Critical couplings of the well (2 + r)/(1 + r)⁶, from Birman–Schwinger traces

In the continuum in three dimensions, H = −∇² − g v(r) (ħ = 1, mass ½), with v(r) = (2 + r)/(1 + r)⁶. Bound states with ℓ = 0 appear at couplings g₁ < g₂ < …. Bound the first two from the sums Tₙ = Σⱼ gⱼ⁻ⁿ, then repeat for v multiplied by 1/(1 + r)² and for v multiplied by r/(1 + r).

Bounds are rounded outwards (lower ones down, upper ones up). Percentages come from the printed numbers.

At zero energy the reduced radial function obeys f″ = −g v f. Starting from f(∞) = 1, it is regular when the Jost function D(g), its value at r = 0, vanishes. With y = 1 + r and f = Σ(−g)ⁿfₙ, f₀ = 1, the step from v fₙ to fₙ₊₁ turns y^(−p) into y^(2−p)/((p − 1)(p − 2)). With D = Σ(−g)ⁿdₙ:

v f₀ = 1/y⁵ + 1/y⁶
f₁ = 1/(12y³) + 1/(20y⁴)
d₁ = 1/12 + 1/20 = 2/15 ≈ 0.1333333
v f₁ = 1/(12y⁸) + 2/(15y⁹) + 1/(20y¹⁰)
f₂ = 1/(504y⁶) + 1/(420y⁷) + 1/(1440y⁸)
d₂ = 1/504 + 1/420 + 1/1440 = 17/3360 ≈ 0.005059524
v f₂ = 1/(504y¹¹) + 11/(2520y¹²) + 31/(10080y¹³) + 1/(1440y¹⁴)
f₃ = 1/(45360y⁹) + 1/(25200y¹⁰) + 31/(1330560y¹¹) + 1/(224640y¹²)
d₃ = 1/45360 + 1/25200 + 31/1330560 + 1/224640 = 1451/16216200 ≈ 0.00008947842
d₄ ≈ 9.123873×10⁻⁷, d₅ ≈ 6.045137×10⁻⁹, d₆ ≈ 2.810136×10⁻¹¹

Decimals are shown rounded, and later steps use unrounded values. D is the determinant Π(1 − g/gⱼ) of a positive kernel, so T₁ = d₁, T₂ = d₁T₁ − 2d₂, and so on by Newton's identities:

T₂ = 4/225 − 17/1680 = 193/25200 ≈ 0.007658730
T₃ = 193/189000 − 17/25200 + 1451/5405400 = 1583/2574000 ≈ 0.0006149961
T₄ ≈ 0.00008199948 − 0.00003874953 + 0.00001193046 − 3.649549×10⁻⁶ ≈ 0.00005153086
T₅ ≈ 4.353059×10⁻⁶, T₆ ≈ 3.683648×10⁻⁷

Positivity means Tₙ^(−1/n) < g₁ < Tₙ₋₁/Tₙ. By Bonferroni's inequalities, the first zero of D cut off at order n is a lower bound for odd n and an upper one for even n. A validated node count gives 11.8113007 < g₁ < 11.8113008, and brackets give each printed bound's relative error, from the middle of that interval.

n | Tₙ^(−1/n) | Tₙ₋₁/Tₙ | zero at order n
1 | 7.5 (37%) | none | 7.5 (37%)
2 | 11.42 (3.3%) | 17.5 (48%) | none
3 | 11.759 (0.44%) | 12.46 (5.5%) | 11.49 (2.7%)
4 | 11.8027 (0.073%) | 11.94 (1.1%) | 11.841 (0.25%)
5 | 11.8097 (0.014%) | 11.838 (0.23%) | 11.8097 (0.014%)
6 | 11.81100 (0.0025%) | 11.8173 (0.051%) | 11.811367 (0.00056%)

Four traces also define a 2×2 Ritz problem, (T₁ − gT₂)(T₃ − gT₄) = (T₂ − gT₃)², or g² − 131.4230g + 1419.847 = 0. Its roots G₁ ≈ 11.877 and G₂ ≈ 119.55 give g₁ ≤ 11.877, 2.0 times closer than T₃/T₄, and g₂ ≤ 119.6. Taking G₂⁻⁴ ≈ 4.90×10⁻⁹ out of T₄ raises that trace's bound from 11.80274 to g₁ ≥ 11.80302, which removes 3.3% of its error. Taking G₁⁻² ≈ 0.0070890 out of T₂ gives g₂ ≥ 41.8, which is 19% below the node count's g₂ ≈ 51.378.

For v multiplied by 1/(1 + r)²:
v f₀ = 1/y⁷ + 1/y⁸
f₁ = 1/(30y⁵) + 1/(42y⁶)
d₁ = 1/30 + 1/42 = 2/35 ≈ 0.05714286
v f₁ = 1/(30y¹²) + 2/(35y¹³) + 1/(42y¹⁴)
f₂ = 1/(3300y¹⁰) + 1/(2310y¹¹) + 1/(6552y¹²)
d₂ = 1/3300 + 1/2310 + 1/6552 = 1601/1801800 ≈ 0.0008885559
d₃ ≈ 6.328009×10⁻⁶, d₄ ≈ 2.574293×10⁻⁸
T₂ = 4/1225 − 1601/900900 = 1877/1261260 ≈ 0.001488194
T₃ = 1877/22072050 − 1601/31531500 + 220967/11639628000 = 110437/2073970080 ≈ 0.00005324908
T₄ ≈ 3.042805×10⁻⁶ − 1.322344×10⁻⁶ + 3.616005×10⁻⁷ − 1.029717×10⁻⁷ ≈ 1.979090×10⁻⁶
Then g² − 308.2352g + 7541.370 = 0, so 26.661 ≤ g₁ ≤ 26.80 and, from T₂, 102 ≤ g₂ ≤ 282.

For v multiplied by r/(1 + r):
v f₀ = 1/y⁵ − 1/y⁷
f₁ = 1/(12y³) − 1/(30y⁵)
d₁ = 1/12 − 1/30 = 1/20 = 0.05
v f₁ = 1/(12y⁸) − 7/(60y¹⁰) + 1/(30y¹²)
f₂ = 1/(504y⁶) − 7/(4320y⁸) + 1/(3300y¹⁰)
d₂ = 1/504 − 7/4320 + 1/3300 = 1109/1663200 ≈ 0.0006667869
v f₂ = 1/(504y¹¹) − 109/(30240y¹³) + 457/(237600y¹⁵) − 1/(3300y¹⁷)
f₃ = 1/(45360y⁹) − 109/(3991680y¹¹) + 457/(43243200y¹³) − 1/(792000y¹⁵)
d₃ = 1/45360 − 109/3991680 + 457/43243200 − 1/792000 = 53/13104000 ≈ 4.044567×10⁻⁶
d₄ = 9337/668532480000
T₂ = 1/400 − 1109/831600 = 97/83160 ≈ 0.001166426
T₃ = 97/1663200 − 1109/33264000 + 53/4368000 = 107/2882880 ≈ 0.00003711566
T₄ = 107/57657600 − 107573/138311712000 + 53/262080000 − 9337/167133120000 ≈ 1.224388×10⁻⁶
Then g² − 354.3817g + 9789.940 = 0, so 30.062 ≤ g₁ ≤ 30.20 and, from T₂, 119 ≤ g₂ ≤ 325.

In these two cases node counts give g₁ ≈ 26.676 and 30.077, and g₂ ≈ 124.17 and 144.49, so g₂/g₁ goes from 4.35 to 4.65 and 4.80. Bargmann's 1/T₁ now falls short of g₁ by 34% and 34%, and T₂^(−1/2) by 2.8% and 2.6%.